Sturmian bounds for He₂H₃⁶⁺ as a piece of the triangular lattice

Nuclei 1–5, of charges 1, 2, 1, 2, 1, are fixed in the xy plane at (0,0), (1,1), (2,0), (3,1) and (5,1), with x in units of 0.75 and y in units of 0.75√3. An electron in ℝ³, at distances r₁, …, r₅ from them, has H = −½Δ − 1/r₁ − 2/r₂ − 1/r₃ − 2/r₄ − 1/r₅ in atomic units. We enclose its ground energy E.

Bounds are rounded outwards (lower ones down, upper ones up), and the ratios Mv/v up for E's lower bound and down for its upper one. Gaps and percentages of −E come from the printed bounds.

The point group is Cs, and no two sites are equivalent. The table gives the distances Rᵢⱼ, the potential of the other charges Zⱼ, and ⟨H⟩ (rounded up) in each nucleus's own 1s orbital. Distances, overlaps and matrices are shown rounded, but used unrounded.
site | to 1 | to 2 | to 3 | to 4 | to 5 | Σ Zⱼ/Rᵢⱼ | 1s energy
1 | 0 | 1.5 | 1.5 | 2.60 | 3.97 | 3.02 | −3.25
2 | 1.5 | 0 | 1.5 | 1.5 | 3 | 3.00 | −4.97
3 | 1.5 | 1.5 | 0 | 1.5 | 2.60 | 3.72 | −3.79
4 | 2.60 | 1.5 | 1.5 | 0 | 1.5 | 3.05 | −5.02
5 | 3.97 | 3 | 2.60 | 1.5 | 0 | 2.64 | −2.95
Site 4 gives E ≤ −5.02, and merging all 7 units of charge gives E ≥ −24.5.

In the inner product of −½Δ + k²/2, k/rᵢ = Σₙ Pᵢₙ/n, where Pᵢₙ projects on the n² Sturmians of shell n about site i (hydrogen orbitals, all with exponent k). So H ≥ −k²/2 exactly when K = Σ ZᵢPᵢₙ/n is at most k (Birman–Schwinger). Past shell N, replacing 1/n by 1/(N+1) raises K and gives a lower bound on E, while replacing it by 0 gives an upper bound. As Σₙ Pᵢₙ = 1, either leaves a finite matrix.

For N = 1, K ≤ 3.5 + ½Σ ZᵢPᵢ₁, and that sum's nonzero eigenvalues are those of Mᵢⱼ = S(Rᵢⱼ)Zⱼ, with the overlap S(R) = (1+kR)e^(−kR). For a positive v, the top one lies between the least and greatest (Mv)ᵢ/vᵢ (Collatz–Wielandt). At k = 4.6, S(1.5) = 0.0080 and the rest are under 0.0005. With v = 1 the greatest ratio is 2.032. So K ≤ 3.5 + 2.032/2 ≤ 4.6, and E ≥ −10.58.
For the upper bound, K ≥ Σ ZᵢPᵢ₁. At k = 2.3, S(1.5) = 0.141, S(2.60) = 0.018, S(3) = 0.0080 and S(3.97) = 0.0011. Here are M and a v:
M | 1 | 2 | 3 | 4 | 5 | v | Mv/v
1 | 1 | 0.283 | 0.141 | 0.035 | 0.001 | 1 | 2.873
2 | 0.141 | 2 | 0.141 | 0.283 | 0.008 | 5 | 2.368
3 | 0.141 | 0.283 | 1 | 0.283 | 0.018 | 2 | 2.492
4 | 0.018 | 0.283 | 0.141 | 2 | 0.141 | 5 | 2.370
5 | 0.001 | 0.016 | 0.018 | 0.283 | 1 | 1 | 2.528
So K reaches 2.368 ≥ 2.3, and E ≤ −2.645.

More shells, with k tuned, give these bounds in interval arithmetic. Only functions invariant under Cs are needed, as the ground state is positive.
N | functions | tail 7/(N+1) | lower | upper | gap/(−E) | time
1 | 5 | 7/2 | −10.2 | −2.7 | 140% | 20 ms
2 | 20 | 7/3 | −6.92 | −3.67 | 60% | 10 ms
3 | 50 | 7/4 | −5.90 | −4.52 | 26% | 20 ms
4 | 100 | 7/5 | −5.62 | −4.97 | 12% | 30 ms
6 | 280 | 1 | −5.46 | −5.27 | 3.5% | 70 ms
8 | 600 | 7/9 | −5.422 | −5.341 | 1.5% | 0.2 s
12 | 1820 | 7/13 | −5.402 | −5.375 | 0.50% | 3.2 s
From N = 8 to 12 the gap falls like N^−2.7. The upper bound passes site 4's −5.02 by N = 6. An uncertified Ritz calculation in 269 Gaussians gives −5.392.

A cut only misprices the weight beyond it. Here, uncertified, are the N = 12 trial state's weights ⟨Pᵢₙ⟩ in percent, the Gaussians' ⟨1/rᵢ⟩ = −∂E/∂Zᵢ, and the same derivative of the N = 2 lower bound.
site | n=1 | 2 | 3 | 4 | 5 | 6 | n>6 | ⟨1/rᵢ⟩ | at N=2
1 | 1.0 | 6.4 | 20.4 | 28.9 | 18.9 | 8.7 | 15.7 | 0.549 | 1.16
2 | 38.9 | 23.2 | 18.6 | 10.9 | 3.2 | 1.7 | 3.5 | 1.34 | 2.33
3 | 6.2 | 21.4 | 36.5 | 21.6 | 4.2 | 3.4 | 6.7 | 0.797 | 1.18
4 | 40.7 | 22.3 | 18.5 | 10.8 | 3.0 | 1.5 | 3.2 | 1.37 | 2.31
5 | 0.4 | 3.1 | 12.9 | 24.7 | 23.2 | 14.1 | 21.6 | 0.476 | 1.15
So ⟨−½Δ⟩ ≈ −5.392 + 0.549 + 2×1.34 + 0.797 + 2×1.37 + 0.476 ≈ 1.9. Cutting only some sites from 8 shells to 2 drops the lower bound from −5.422 to −5.739 for {5} (5.9% of −E), −5.688 for {1} (4.9%), −5.624 for {2} (3.8%), −5.616 for {4} (3.6%) and −5.549 for {3} (2.4%).

Changing the charge of {3}, at N = 8:
charge | E
0.25 | [−4.856, −4.774]
0.5 | [−5.039, −4.957]
0.75 | [−5.227, −5.145]
1 | [−5.422, −5.341]
1.25 | [−5.626, −5.546]
1.5 | [−5.843, −5.766]
E is concave in it, with slope −⟨1/r₃⟩. So the chords from 1 to 0.25 and 1.5 prove 0.64 ≤ ⟨1/r₃⟩ ≤ 1.01.